Lehmann's bounds on three ¹A′ levels of HeH₃³⁺ (triangle with a tail, R = 1.5 bohr)

Two electrons move in the continuum around fixed nuclei: He, H(1) and H(2) form an equilateral triangle of side R, and H(3) is a distance R beyond H(2), on the line from the triangle's centre, where R = 1.5. In atomic units Ĥ = h₁ + h₂ + 1/r₁₂, with h = −∇²/2 − 2/r_He − 1/r_H(1) − 1/r_H(2) − 1/r_H(3). Energies omit the nuclear repulsion, 2·1/1.5 + 2·2/1.5 + 1/2.898 + 2/2.898 ≈ 5.035. The point group is Cs, with He at (1.02, 0, 0), H(1) at (0.13, 1.21, 0), H(2) at (−0.48, −0.16, 0) and H(3) at (−1.69, −1.05, 0). In the sector ¹A′ (totally symmetric), the levels are E₀ ≤ E₁ ≤ …, with each multiplet counted once. Enclose the lowest few together.

Energy bounds are rounded outwards (lower ones and ρ down, upper ones up), and certified gaps are rounded up. Heights above E₀ and their percentages come from the printed bounds.

The states of h below −0.96 are counted by the eigenvalues above 1 of its Birman–Schwinger kernel. Expanding that in 1540 Sturmians, with a bound on the rest, shows that eigenvalue number 14 is at most 0.97, so there are only 13: 9×a′ + 4×a″. Gaussian orbitals |i⟩ approximate those, and 6×a′ + 3×a″ more allow for correlation. Bounds on their residuals prove h ≥ Σ eᵢ|i⟩⟨i| − 0.96(1 − P), where P projects on all 22. These are the main ones used below, with their radius about the centre of charge, their mean inverse distance from each kind of centre (which shows where they sit) and their e:

orbital | √⟨r²⟩ | ⟨1/r_He⟩ | ⟨1/r_H(1)⟩ | ⟨1/r_H(2)⟩ | ⟨1/r_H(3)⟩ | e
1a′ | 1.17 | 1.83 | 0.77 | 0.82 | 0.38 | −3.789
2a′ | 1.42 | 0.90 | 0.68 | 1.16 | 0.67 | −2.656
3a′ | 1.69 | 0.67 | 1.10 | 0.69 | 0.52 | −2.255
4a′ | 2.3 | 0.53 | 0.48 | 0.69 | 0.87 | −1.728
5a′ | 2.5 | 0.63 | 0.42 | 0.48 | 0.43 | −1.497
6a′ | 2.5 | 0.46 | 0.52 | 0.53 | 0.49 | −1.366

Without repulsion a configuration has its bare energy, the sum of its e. A state with an electron outside P is only known to lie above −3.789 − 0.96 = −4.749, a ceiling on every bound from these orbitals. Bazley's projection restores part of the repulsion: by Cauchy–Schwarz, 1/r₁₂ is at least the operator that is (Q r₁₂ Q)⁻¹ on a set Q of configurations and 0 elsewhere, so that replacement lowers every level.

Alone in Q, a configuration is lifted by 1/⟨r₁₂⟩, which is less than its true ⟨1/r₁₂⟩, while the others stay at their bare energies. The lowest few are:

sector | configuration | bare | ⟨r₁₂⟩ | bare + 1/⟨r₁₂⟩ | ⟨1/r₁₂⟩
¹A′ | (1a′)² | −3.789 − 3.789 = −7.578 | 1.164 | −6.72 | 1.16
¹A′ | 1a′ 2a′ | −3.789 − 2.656 = −6.445 | 1.606 | −5.82 | 0.896
¹A′ | 1a′ 3a′ | −3.789 − 2.255 = −6.044 | 1.758 | −5.48 | 0.748
¹A′ | 1a′ 4a′ | −3.789 − 1.728 = −5.517 | 2.448 | −5.11 | 0.582
¹A′ | (2a′)² | −2.656 − 2.656 = −5.312 | 1.763 | −4.74 | 0.773
¹A′ | 1a′ 5a′ | −3.789 − 1.497 = −5.286 | 2.387 | −4.87 | 0.574
¹A′ | 1a′ 6a′ | −3.789 − 1.366 = −5.155 | 2.676 | −4.78 | 0.481

That projection supplies a ρ ≤ Eₙ. Take the lowest n Ritz functions ψ of K correlated Gaussians, with upper bounds λ and residuals r = (Ĥ − λ)ψ. If their matrix of (Ĥ − x)(Ĥ − ρ) has k negative eigenvalues, then at least k levels lie between x and ρ, so Eₙ₋ₖ > x. That is Lehmann's bound. Even with half its kinetic energy, h is certified to stay above −6.3. So with T the electrons' kinetic energy and any s > 0, Ĥ + c ≥ (T + s)/2 for c = 12.6 + s/2. Dividing the product by Ĥ + c gives a weighted bound, in which (ρ + c)μ takes the place of ‖r‖² when x is near λ, for a certified μ ≥ 2⟨r|(T + s)⁻¹|r⟩. For comparison, "one by one" estimates the gap from applying that to single functions from the top down, each taking as its ρ the better of the result for the level above and Bazley's bound on it.

¹A′ has 15·16/2 (a′⊗a′) + 7·8/2 (a″⊗a″) = 148 configurations. With Q made from the lowest orbitals:

orbitals | size of Q | E₀ ≥ | E₁ ≥ | E₂ ≥ | E₃ ≥
1 | 1 | −6.719 | −6.445 | −6.044 | −5.517
2 | 3 | −6.700 | −6.044 | −5.773 | −5.517
3 | 6 | −6.694 | −5.779 | −5.517 | −5.440
4 | 7 | −6.691 | −5.779 | −5.517 | −5.440
6 | 16 | −6.671 | −5.757 | −5.440 | −5.155
9 | 31 | −6.666 | −5.748 | −5.429 | −5.043
13 | 55 | −6.663 | −5.746 | −5.416 | −5.042
17 | 101 | −6.637 | −5.730 | −5.406 | −5.005
22 | 148 | −6.614 | −5.709 | −5.385 | −5.000

Take n = 3, ρ = −5, s = 2 and c = 13.6. In brackets is each Ritz value's gap to its weighted lower bound, with both rounded outwards:

K | λ₀ | λ₁ | λ₂ | seconds
12 | −6.512 (1.479) | −5.599 (1.433) | −5.260 (1.722) | 0.7
24 | −6.544 (0.231) | −5.635 (1.093) | −5.305 (1.039) | 1.6
48 | −6.555 (0.051) | −5.663 (0.176) | −5.330 (0.428) | 3.8
96 | −6.5580 (0.0097) | −5.668 (0.041) | −5.337 (0.099) | 11
192 | −6.5586 (0.0020) | −5.6691 (0.0074) | −5.338 (0.019) | 35
384 | −6.55871 (0.00029) | −5.6693 (0.0012) | −5.3391 (0.0027) | 130

At K = 384, the certified gaps compare with the estimates from the matrix's diagonal alone:

level | ‖r‖²/(ρ − λ) | unweighted gap | μ(ρ + c)/(ρ − λ) | weighted gap | one by one
E₀ | 0.194/1.55871 ≈ 0.12 | 0.13 | 5.01×10⁻⁵·8.6/1.55871 ≈ 0.00028 | 0.00029 | 0.00045
E₁ | 0.195/0.6693 ≈ 0.29 | 0.30 | 8.52×10⁻⁵·8.6/0.6693 ≈ 0.0011 | 0.0012 | 0.0021
E₂ | 0.178/0.3391 ≈ 0.52 | 0.52 | 0.000102·8.6/0.3391 ≈ 0.0026 | 0.0027 | 0.0026

level | leading configurations (uncertified) | best enclosure | height above E₀
E₀ | (1a′)² 92%, 1a′ 2a′ 5% | [−6.55900, −6.55871] | —
E₁ | 1a′ 2a′ 73%, 1a′ 3a′ 12% | [−5.6705, −5.6693] | [0.88821, 0.88970] (±0.084%)
E₂ | 1a′ 3a′ 79%, 1a′ 2a′ 12% | [−5.3418, −5.3391] | [1.21691, 1.21990] (±0.12%)